Second-order bounds on the dipole moment μ_z of dibenzofuran

Dibenzofuran, C₁₂H₈O, has the SMILES c1ccc2c(c1)oc1ccccc12, whose order numbers its heavy atoms. It is held planar, with these (y, z) in Å and their images under y → −y: C1 (−3.40, 0.41), C2 (−3.06, −0.96), C3 (−1.73, −1.36), C4 (−0.73, −0.39), C5 (−1.10, 0.97), C6 (−2.42, 1.40), O7 (0, 1.80). Hydrogens lie on the outer bisectors, with C–H = 1.09 Å. Ĥ is the Coulomb Hamiltonian of 14 π electrons (74 more are frozen) in 10 orbitals: π₁² π₂² π₃² π₄² π₅² π₆² π₇² of Hartree–Fock (RHF) in 6-31G, and the lowest 3 of the 6 virtual π combinations closest to the STO-3G space. Its rounded integrals define a finite-basis problem, not the continuum one. Energies are in Eh, with totals counted from E(RHF) = −533.747 Eh. The Fock levels are π₁ −0.643 (52% on O7), π₂ −0.501 (11% each on C6 and C9), π₃ −0.499 (24% on O7), π₄ −0.391 (17% each on C1 and C10), π₅ −0.353 (14% each on C12 and C3), π₆ −0.315, π₇ −0.298 (17% each on C1 and C10), π₈ 0.170 (16% each on C1 and C10), π₉ 0.217 (15% each on C11 and C2) and π₁₀ 0.239 (15% each on C5 and C8). Percentages are uncertified weights of orbitals on atoms and, below, of vectors in excitations i → a of the RHF determinant (only the largest are listed).

ψ is the lowest of 2510 ¹A₁ states (in C₂v), and A is the dipole moment μ_z, Σqz over all charges q, about the centre of nuclear charge (in D). Operators are projected on these states. Enclose ⟨A⟩ in ψ with a width quadratic in the error of the trial states φ: the normalized Møller–Plesset wavefunctions through a given order. A sharp floor under the second level may be used. Bounds are rounded outwards. Widths are taken from the printed bounds; other table entries, intermediate steps and diagnostics use unrounded values.

As exceptions, shares of the width and ratios quoted in the text come from the printed numbers. The bound s on the sine of φ's angle to ψ is rounded up.

The one-electron matrix of A has the rounded eigenvalues −7.89, −5.16, −4.54, −2.75, −2.67, 1.45, 3.57, 3.79, 6.14, 6.75, and the frozen electrons add 4.81. Filling the unrounded ones from either end with 7 pairs gives A₋ = −31.2 ≤ A ≤ A₊ = 37.4. The second ¹A₁ level (53% π₆ → π₈), rounded down, is β = 0.226. A verified Cholesky factorization of Ĥ − β plus a rank-one term proves that only ψ lies below it (this step needs the whole matrix, and is not timed below). Let E and a be the means in φ, r = (Ĥ − E)φ, σ = ‖r‖ and f = (A − a)φ. By Temple and Eckart, the sine of φ's angle to ψ is at most s = σ/√(σ² + (β − E)²).

For x ⊥ φ, subtracting [Ĥ, |x⟩⟨φ| − |φ⟩⟨x|] from A leaves ⟨A⟩ unchanged since ψ is an eigenstate (the hypervirial theorem). In φ, the mean becomes a′ = a − 2⟨r, x⟩ and the spread ρ = ‖f − Kx‖, where K is Ĥ − E projected off φ. Splitting ψ along and across φ then puts ⟨A⟩ between a′ ∓ 2sρ + s²(A∓ − a′ ∓ 2σ‖x‖), and solving Kx ≈ f removes the term linear in s.

Order 3 has E = −0.0511 and σ = 0.01391, so s = 0.01391/√(0.01391² + 0.2771²) ≈ 0.0502. It has a = −1.479, ‖f‖ = 7.444 and ⟨r, f⟩ = 0.00460. On f, K has mean 0.42676 and root mean square 0.43539, so the best multiple is x = (0.42676/0.43539²) f = 2.25 f, with ρ = 7.444×√(1 − (0.42676/0.43539)²) ≈ 1.47. With x minimizing ρ among m vectors f, Kf, …:
m | ms | ρ | ‖x‖ | a′ | 2sρ | lower | upper
0 | – | 7.44 | 0 | −1.479 | 0.746 | −2.3 | −0.6
1 | 19 | 1.47 | 16.8 | −1.499 | 0.148 | −1.73 | −1.25
2 | 40 | 0.560 | 17.7 | −1.504 | 0.0561 | −1.64 | −1.34
4 | 66 | 0.188 | 18.0 | −1.505 | 0.0188 | −1.60 | −1.38
8 | 100 | 0.0143 | 18.0 | −1.506 | 0.00144 | −1.59 | −1.40
16 | 150 | 0.000146 | 18.0 | −1.506 | 1.46×10⁻⁵ | −1.59 | −1.40

At m = 8 the bounds are −1.506 − 0.00144 − 0.00251×(29.69 + 0.50) and −1.506 + 0.00144 + 0.00251×(38.91 + 0.50). The two terms in ρ are then 1.5% of the width, against 88% at m = 0. The last x is 35% π₇ → π₉, 34% π₆ → π₈ and 19% π₄ → π₁₀, and its largest contributions to a′ − a are −0.0054 (π₇ → π₉), −0.0042 (π₄ → π₁₀) and −0.0019 (π₆ π₇ → π₈ π₉).

Diagonalization gives −1.5058, from which these errors are counted. Each row uses the first m within 15% of its best width, and the last column divides its width by 0.0457, the distance from RHF's −1.4601 to the uncertified true −1.5058 (A₋ or A₊ marks a bound no better than that):
φ | dimension | σ | s | error of a | of the last a′ | width at m = 0 | m used | lower | upper | relative width
RHF | 1 | 0.208 | 0.678 | 0.046 | 0.016 | 55 | 2 | −22 | 23 | 980
order 1 | 133 | 0.0708 | 0.253 | 0.047 | 0.0065 | 13 | 4 | −3.8 | 1.4 | 110
order 2 | 1518 | 0.0304 | 0.110 | 0.045 | 0.0013 | 4.2 | 4 | −1.93 | −0.97 | 21
order 3 | 2510 | 0.0139 | 0.0502 | 0.027 | 0.00027 | 1.7 | 8 | −1.59 | −1.40 | 4.2
order 4 | 2510 | 0.00653 | 0.0236 | 0.015 | 6.5×10⁻⁵ | 0.75 | 8 | −1.523 | −1.483 | 0.88
order 6 | 2510 | 0.00146 | 0.00528 | 0.0032 | 4.3×10⁻⁶ | 0.17 | 8 | −1.5068 | −1.5046 | 0.048

From order 1 to order 6, s falls 48-fold, the plain width 76-fold and the corrected one 2400-fold. The RHF value, −1.46012, is first excluded by order 4, and order 6 proves that correlation in this space lowers ⟨A⟩ by 0.0444 to 0.0467 D. ⟨A⟩ is negative, as order 2 is the first to prove. Of the uncertified shift, −0.0457, changes of occupation (chiefly π₅ −0.036, π₆ −0.040, π₈ +0.040, π₉ +0.047 and π₁₀ +0.043) supply 0.0424. The other −0.0881 is off-diagonal, A_pq times the density matrix, with its largest terms from π₃–π₆ (2×4.46×(−0.00638) ≈ −0.057), π₇–π₉ (2×3.51×(−0.00502) ≈ −0.035) and π₆–π₈ (2×3.68×0.00373 ≈ 0.027).